How a potential on C1 polarizes the rest of acrylamide

Acrylamide, C₃H₅NO, is the planar all-trans zigzag CH₂–CH–C(O)–NH₂, numbered 1 to 4 in that order, with O5 on C3. Its chain bonds lie in the yz plane at ±30° to +y, with the even atoms towards +z, and all its angles are 120°. It has C1–C2 = 1.34, C2–C3 = 1.50, C3–N4 = 1.36, C3–O5 = 1.22, C–H = 1.09 and N–H = 1.01 Å. Ĥ is the Coulomb Hamiltonian of 6 π electrons (32 more are frozen) in 5 orbitals: π₁² π₂² π₃² of Hartree–Fock (RHF) in cc-pVDZ, and the 2 virtual π combinations closest to the STO-3G space. Its rounded integrals define a finite-basis problem, not the continuum one. Energies are in Eh, with totals counted from E(RHF) = −245.842 Eh. The Fock levels are π₁ −0.569 (37% on C3), π₂ −0.407 (61% on N4), π₃ −0.381 (41% on C2), π₄ 0.209 (40% on C1) and π₅ 0.380 (39% on C3). Percentages are uncertified weights of orbitals on atoms and, below, of vectors in excitations i → a of the RHF determinant (only the largest are listed).

ψ is the lowest of 50 ¹A′ states (in Cs), with energy E₀. Let O_b be the number of π electrons on atom b, in Löwdin-orthogonalized projections of the valence STO-3G functions. Adding −εO_a to Ĥ, where a is C1, changes ⟨O_b⟩ by εR_b to first order. Bound R_b, first when b is O5. Bounds are rounded outwards. Widths are taken from the printed bounds; other table entries, intermediate steps and diagnostics use unrounded values.

As an exception, the self-response's ratio to the uncoupled one comes from the printed numbers. Its range is rounded outwards.

R_b = 2⟨f|K⁻¹|g⟩, where K = Ĥ − E₀, and f and g are the parts of O_aψ and O_bψ orthogonal to ψ. An untimed diagonalization, then verified, supplies ψ and the gap in K ⪰ Δ for each symmetry in which f has a part:
symmetry | states | lowest state | Δ | f consists of | ‖f‖ | ‖g‖ | ⟨f, g⟩
¹A′ | 49 | 51% π₂ → π₄ | 0.362 | 59% π₃ → π₄ and 23% π₃ → π₅ | 0.5634 | 0.5543 | −0.0194

For any x and y, with residuals r = f − Kx and s = g − Ky, J = ⟨f, y⟩ + ⟨x, s⟩ is off by ⟨r|K⁻¹|s⟩. As ‖2K⁻¹ − 1/Δ‖ ≤ 1/Δ, R_b lies in 2J + (⟨r, s⟩ ± ‖r‖‖s‖)/Δ (Barnsley–Robinson). With x = y = 0 this is (−0.01937 ± 0.5634×0.5543)/0.362 ≈ [−0.92, 0.81]. Taking x = f/ω, with f's mean excitation energy ω = 0.478, and y likewise, gives −0.1654 + (−0.003427 ± 0.1015×0.1646)/0.362 ≈ [−0.222, −0.128]. Later rows make J stationary in larger spaces: the span of O_cψ over all atoms c, or excitations of the determinant. Widths are relative to the uncertified R_b = −0.183.
x and y | dimension | ms | 2J | centre shift | ± | R_b | relative width | R_a
x = y = 0 | 0 | 0.7 | 0 | −0.054 | 0.863 | [−0.92, 0.81] | 945% | [0.00, 1.76]
x ∝ f, y ∝ g | 1 | 0.8 | −0.1654 | −0.0095 | 0.0461 | [−0.222, −0.128] | 51% | [1.328, 1.386]
span of all O_cψ | 4 | 1 | −0.1771 | −0.0058 | 0.0207 | [−0.204, −0.162] | 23% | [1.358, 1.378]
singles | 6 | 0.9 | −0.162 | −0.008 | 0.269 | [−0.44, 0.10] | 295% | [1.26, 1.63]
up to doubles | 27 | 1 | −0.188 | 0.01 | 0.161 | [−0.34, −0.01] | 180% | [1.29, 1.61]
up to triples | 43 | 1 | −0.18195 | −0.00216 | 0.00351 | [−0.1877, −0.1806] | 3.9% | [1.36778, 1.36868]

2J is no bound off the diagonal: it is too high in the row 'x ∝ f, y ∝ g' and too low in 'up to doubles'. The 4 vectors made from the correlated ψ give an interval 7.9 times narrower than the 27 excitations of the determinant.

For all atoms, beside the uncertified sum over uncoupled RHF orbitals:
b | bonds from C1 | ⟨f, g⟩ | uncoupled | x ∝ f, y ∝ g | span of all O_cψ | up to triples | first of all the trial spaces to fix the sign
C1 | 0 | 0.3174 | 1.550 | [1.328, 1.386] | [1.358, 1.378] | [1.36778, 1.36868] | x ∝ f, y ∝ g
C2 | 1 | −0.2998 | −1.395 | [−1.239, −1.184] | [−1.229, −1.212] | [−1.22111, −1.22056] | x ∝ f, y ∝ g
C3 | 2 | 0.0092 | −0.027 | [0.044, 0.119] | [0.072, 0.110] | [0.0882, 0.0940] | x ∝ f, y ∝ g
N4 | 3 | −0.0074 | −0.040 | [−0.086, −0.027] | [−0.069, −0.042] | [−0.0570, −0.0517] | x ∝ f, y ∝ g
O5 | 3 | −0.0194 | −0.087 | [−0.222, −0.128] | [−0.204, −0.162] | [−0.1877, −0.1806] | x ∝ f, y ∝ g

The signs provably alternate with the number of bonds. The uncoupled estimate has the wrong sign at C3. By the best bounds on R_a, the self-response is 0.88 to 0.89 times the uncoupled one.